Does a stack of five dielectric layers reflect at every angle up to 60°?

An infinite stack of period 1 has thicknesses d = 0.6, 0.1, 0.15, 0.05 and 0.1 and permittivities ε = 8, 5, 12.5, 10 and 5. Let ν be the period over the vacuum wavelength, and λ = (2πν)². Light that has angle θ in vacuum obeys −(p u′)′ = λ w u, with p = 1 and w = ε − sin²θ for TE waves, or p = 1/ε and w = 1 − sin²θ/ε for TM waves. The first gap runs from ν₁ to ν₂. Is any frequency in it for both polarizations and all θ ≤ 60°?

Bounds are rounded outwards (lower ones down, upper ones up). Percentages come from the printed numbers.

As θ grows w falls, so by min–max every edge rises, and only ν₂ at 0° and ν₁ at 60° matter. At 0° the two polarizations have the same bands, so start there with TE. The edges are the two lowest antiperiodic eigenvalues λⱼ = 1/xⱼ, and by Hadamard's theorem the period's transfer matrix has (2 + tr T)/4 = Π(1 − λxⱼ). A layer with r = d/p, m = wd and φ² = λrm multiplies (u, pu′) by [[cos φ, r sin φ/φ], [−λm sin φ/φ, cos φ]]. The running product T is a power series with exact rational coefficients, shown here cut short and rounded:

through layer | r | m | T₁₁ | T₁₂ | T₂₁ | T₂₂
1 | 0.6 | 4.8 | 1 − 1.44λ + 0.3456λ² | 0.6 − 0.288λ | −4.8λ + 2.304λ² | 1 − 1.44λ + 0.3456λ²
2 | 0.1 | 0.5 | 1 − 1.945λ + 0.61610λ² | 0.7 − 0.44783λ | −5.3λ + 3.1482λ² | 1 − 1.765λ + 0.52820λ²
3 | 0.15 | 1.875 | 1 − 2.8806λ + 1.4024λ² | 0.85 − 0.81805λ | −7.175λ + 7.6282λ² | 1 − 3.2181λ + 1.6809λ²
4 | 0.05 | 0.5 | 1 − 3.2519λ + 1.8213λ² | 0.9 − 0.98979λ | −7.675λ + 9.1603λ² | 1 − 3.6556λ + 2.1320λ²
5 | 0.1 | 0.5 | 1 − 4.0444λ + 2.8252λ² | 1 − 1.3787λ | −8.175λ + 10.982λ² | 1 − 4.1306λ + 2.7221λ²

The full, unrounded product has
(2 + tr T)/4 ≈ 1 − 2.04375 λ + 1.386820 λ² − 0.3742149 λ³ + 0.05389957 λ⁴ − 0.004820966 λ⁵ + …

The xⱼ are the Green's operator's eigenvalues, all positive, and Newton's identities give its traces sₙ = Σ xⱼⁿ:
s₁ = Σr Σm/4 = 1×8.175/4 = 2.04375
s₂ ≈ 2.04375 s₁ − 1.386820 × 2 ≈ 1.403274
s₃ ≈ 2.04375 s₂ − 1.386820 s₁ + 0.3742149 × 3 ≈ 1.156273
s₄ ≈ 2.04375 s₃ − 1.386820 s₂ + 0.3742149 s₁ − 0.05389957 × 4 ≈ 0.9662479
s₅ ≈ 2.04375 s₄ − 1.386820 s₃ + 0.3742149 s₂ − 0.05389957 s₁ + 0.004820966 × 5 ≈ 0.8103002

Since x₁ ≤ s₁, ν₁ ≥ 0.111 (Lyapunov, Krein). The ratio sₙ/sₙ₋₁ bounds x₁ from below, being a weighted mean of the xⱼ. Likewise the roots of (s₃ − xs₂)(s₅ − xs₄) = (s₄ − xs₃)² are Ritz values, and bound x₁ and x₂ from below. From these s₂ to s₅, x² − 1.04664x + 0.173847 ≈ 0, so x₁ ≥ 0.83957 and x₂ ≥ 0.207. Each leaves less of s₅ for the other: x₁⁵ + x₂⁵ ≤ s₅, with x₂ ≤ x₁, gives x₁ ≤ 0.95872 and x₂ ≤ 0.830. The exact traces confirm all four. Without rounding, in terms of ν = 1/(2π√x), and ending at other traces, against a true gap of about 0.0086914 (uncertified, from the roots of 2 + tr T):

last trace | ν₁ | ν₂ | share of the gap proved
1 | ≥ 0.111 | ≥ 0.157 | none
2 | [0.146, 0.193] | ≥ 0.173 | none
3 | [0.155, 0.176] | ≥ 0.174 | none
4 | [0.159, 0.175] | [0.174, 0.664] | none
5 | [0.162, 0.174] | [0.174, 0.350] | none
6 | [0.1651, 0.1732] | [0.175, 0.210] | 20.7%
7 | [0.1692, 0.1715] | [0.1772, 0.1822] | 65.6%
8 | [0.17030, 0.17060] | [0.17880, 0.17947] | 94.3%
9 | [0.170431, 0.170464] | [0.179095, 0.179178] | 99.3%

For TM at 60°:

through layer | r | m | T₁₁ | T₁₂ | T₂₁ | T₂₂
1 | 4.8 | 0.54375 | 1 − 1.305λ + 0.28384λ² | 4.8 − 2.088λ | −0.54375λ + 0.23653λ² | 1 − 1.305λ + 0.28384λ²
2 | 0.5 | 0.085 | 1 − 1.5981λ + 0.43184λ² | 5.3 − 2.8460λ | −0.62875λ + 0.35961λ² | 1 − 1.7343λ + 0.49201λ²
3 | 1.875 | 0.141 | 1 − 2.9092λ + 1.3722λ² | 7.175 − 6.8810λ | −0.76975λ + 0.67427λ² | 1 − 2.6137λ + 1.1584λ²
4 | 0.5 | 0.04625 | 1 − 3.3057λ + 1.7445λ² | 7.675 − 8.2727λ | −0.816λ + 0.81790λ² | 1 − 2.9571λ + 1.5082λ²
5 | 0.5 | 0.085 | 1 − 3.7349λ + 2.2267λ² | 8.175 − 9.9179λ | −0.901λ + 1.1168λ² | 1 − 3.6308λ + 2.2789λ²

The full, unrounded product has
(2 + tr T)/4 ≈ 1 − 1.84141875 λ + 1.126385 λ² − 0.2743421 λ³ + 0.03569811 λ⁴ − 0.002886018 λ⁵ + …

s₁ = Σr Σm/4 = 8.175×0.901/4 = 1.84141875
s₂ ≈ 1.84141875 s₁ − 1.126385 × 2 ≈ 1.138053
s₃ ≈ 1.84141875 s₂ − 1.126385 s₁ + 0.2743421 × 3 ≈ 0.8445120
s₄ ≈ 1.84141875 s₃ − 1.126385 s₂ + 0.2743421 s₁ − 0.03569811 × 4 ≈ 0.6356006
s₅ ≈ 1.84141875 s₄ − 1.126385 s₃ + 0.2743421 s₂ − 0.03569811 s₁ + 0.002886018 × 5 ≈ 0.4800720

From these s₂ to s₅, x² − 0.943666x + 0.141765 ≈ 0, so x₁ ≥ 0.75619 and x₂ ≥ 0.187. Then x₁ ≤ 0.86342 and x₂ ≤ 0.748. The exact traces confirm all four. Without rounding, in terms of ν = 1/(2π√x), and ending at other traces, against a true gap of about 0.0092312:

last trace | ν₁ | ν₂ | share of the gap proved
1 | ≥ 0.117 | ≥ 0.165 | none
2 | [0.154, 0.203] | ≥ 0.183 | none
3 | [0.163, 0.185] | ≥ 0.183 | none
4 | [0.168, 0.184] | [0.183, 0.700] | none
5 | [0.171, 0.184] | [0.184, 0.368] | none
6 | [0.1739, 0.1824] | [0.184, 0.221] | 17.3%
7 | [0.1783, 0.1807] | [0.1868, 0.1920] | 66.1%
8 | [0.17943, 0.17973] | [0.18846, 0.18915] | 94.6%
9 | [0.179564, 0.179597] | [0.188768, 0.188852] | 99.3%

So ν₁ at 60° lies in [0.179564, 0.179597] for TM, and nine traces likewise put it in [0.178339, 0.178367] for TE, against [0.179095, 0.179178] for ν₂ at 0°. Hence the first gaps share no frequency, though those of TE alone do.